³¹Al in Elliott's model with Majorana exchange, spin–orbit coupling and pairing: Casimir bounds

³¹Al is modelled as five protons and ten neutrons in the sd shell, a finite basis of six oscillator orbitals, outside ¹⁶O. In MeV,
H = −0.05 Q·Q − M − 2 Σl·s − 0.4 P,
where Q = Σ √(16π/5) r²Y₂ is Elliott's quadrupole operator within the shell (oscillator length 1), M sums the exchange of positions over all pairs, Σl·s is the spin–orbit coupling, and P is isovector pairing, which has the eigenvalue 6 on one fully coherent L = S = 0 pair. Bound the ground-state energy E.

Bounds are rounded outwards (lower ones down, upper ones up). Gaps come from the printed numbers.

E is at least the sum of the terms' separate minima, which group theory bounds. Q·Q = 4C − 3L(L + 1) ≤ 4C, with the SU(3) Casimir C = λ² + μ² + λμ + 3λ + 3μ. The orbital symmetry is a Young diagram of 15 boxes, with at most four columns (for the four spin–isospin states), the first two holding at least 10. Its greatest C comes from giving its rows to orbitals (n_z, n_x, n_y) in an extreme order, with λ = Σ(n_z − n_x) and μ = Σ(n_x − n_y). For [4 4 3 2 2],
4·(2,0,0) + 4·(1,1,0) + 3·(0,2,0) + 2·(1,0,1) + 2·(0,1,1) = (14, 12, 4), so (λ, μ) = (2, 8) and C = 114.
Another order gives 4·(2,0,0) + 4·(1,1,0) + 3·(1,0,1) + 2·(0,2,0) + 2·(0,1,1) = (15, 10, 5), so (λ, μ) = (5, 5) and C = 105.
M is fixed by the diagram, as pairs in a row minus pairs in a column: 17 − 24 = −7.
The best eight of the ten diagrams are:
diagram | quanta | (λ, μ) | C | M | −0.2 C − M
[4 4 3 2 2] | (14, 12, 4) | (2, 8) | 114 | −7 | −15.8
[4 4 3 2 1 1] | 4·(2,0,0) + 4·(1,1,0) + 3·(1,0,1) + 2·(0,2,0) + (0,1,1) + (0,0,2) = (15, 9, 6) | (6, 3) | 90 | −9 | −9
[4 3 3 3 2] | 4·(2,0,0) + 3·(1,1,0) + 3·(1,0,1) + 3·(0,2,0) + 2·(0,1,1) = (14, 11, 5) | (3, 6) | 90 | −10 | −8
[4 4 2 2 2 1] | 4·(2,0,0) + 4·(1,1,0) + 2·(1,0,1) + 2·(0,2,0) + 2·(0,1,1) + (0,0,2) = (14, 10, 6) | (4, 4) | 72 | −12 | −2.4
[4 3 3 3 1 1] | 4·(2,0,0) + 3·(1,1,0) + 3·(1,0,1) + 3·(0,2,0) + (0,1,1) + (0,0,2) = (14, 10, 6) | (4, 4) | 72 | −12 | −2.4
[4 3 3 2 2 1] | 4·(2,0,0) + 3·(1,1,0) + 3·(1,0,1) + 2·(0,2,0) + 2·(0,1,1) + (0,0,2) = (14, 9, 7) | (5, 2) | 60 | −14 | 2
[3 3 3 3 3] | 3·(2,0,0) + 3·(1,1,0) + 3·(1,0,1) + 3·(0,2,0) + 3·(0,1,1) = (12, 12, 6) | (0, 6) | 54 | −15 | 4.2
[4 3 2 2 2 2] | 4·(2,0,0) + 3·(1,1,0) + 2·(1,0,1) + 2·(0,2,0) + 2·(0,1,1) + 2·(0,0,2) = (13, 9, 8) | (4, 1) | 36 | −18 | 10.8

Next, l·s is 1 in d5/2, 0 in s1/2 and −3/2 in d3/2. Filling in that order with protons and with neutrons, Σl·s ≤ [5·1] + [6·1 + 2·0 + 2·(−3/2)] = 8. The SO(5) quasi-spin Casimir gives P = (15 − v)(15 − v)/8 + [t(t + 1) − T(T + 1)]/2, when v nucleons of isospin t are unpaired. For T ≥ 5/2, its greatest values are 41/2 at (v, t, T) = (1, 1/2, 5/2), 17 at (1, 1/2, 7/2), 31/2 at (3, 3/2, 5/2), 14 at (3, 1/2, 5/2) and 25/2 at (1, 1/2, 9/2). Together, E ≥ −15.8 − 2·8 − 0.4·(41/2) = −40 MeV.

The density-matrix conditions DQG (⟨O†O⟩ ≥ 0 for O quadratic in the nucleon operators) and T1, T2 (⟨O†O + OO†⟩ ≥ 0 for cubic O), averaged over isospin with ⟨T²⟩ ≥ 35/4, treat the terms together. The caps Q·Q ≤ 456, M ≤ −7, Σl·s ≤ 8 and P ≤ 41/2 can be added to them. Gaps to the best upper bound are shares of the quadrupole energy's cap, 22.8 MeV, and the relaxations' means are uncertified.
method | bound | gap | ⟨Q·Q⟩ | ⟨M⟩ | ⟨Σl·s⟩ | ⟨P⟩ | time
separate minima | ≥ −40.00 | 69% | – | – | – | – | –
DQG | ≥ −42.46 | 80% | 668.47 | −3.04 | 1.43 | 23.02 | 90 ms
DQG, caps | ≥ −34.67 | 46% | 456.00 | −7.00 | 5.56 | 19.33 | 80 ms
DQG, T1, T2 | ≥ −31.87 | 33% | 459.94 | −5.61 | 3.82 | 17.07 | 0.7 s
DQG, T1, T2, caps | ≥ −31.01 | 30% | 427.63 | −7.00 | 4.93 | 16.89 | 0.8 s
Hartree–Fock | ≤ −21.32 | – | 341.67 | −7.80 | 4.12 | 9.49 | 0.2 s
diagonalization | ≤ −24.26 | – | 383.74 | −7.58 | 4.04 | 11.47 | 1 s

The DQG optimum exceeds Q·Q's cap by 212.47, M's cap by 3.96 and P's cap by 2.52. Adding one cap alone raises its bound to −36.83 for Q·Q, −37.03 for M and −41.75 for P, and the other changes nothing to these digits. With T1 and T2, the optimum exceeds Q·Q's cap by 3.94 and M's cap by 1.39. Bounding only the mean of T² admits states of lower isospin, for which these caps needn't hold. In the best trial state, the terms fall short of their caps by 0.05·(456 − 383.74) ≈ 3.61 MeV (Q·Q), 1·(−7 − (−7.58)) ≈ 0.58 MeV (M), 2·(8 − 4.04) ≈ 7.92 MeV (Σl·s) and 0.4·(20.5 − 11.47) ≈ 3.61 MeV (P). In all, −31.01 ≤ E ≤ −24.26 MeV, with the lower bound from the row for DQG, T1, T2 and caps, whose own certificate isn't printed. Since no other term can pass its cap, the ground state has ⟨Q·Q⟩ ≥ (24.26 − 1·(−7) − 2·8 − 0.4·(41/2))/0.05 ≥ 141.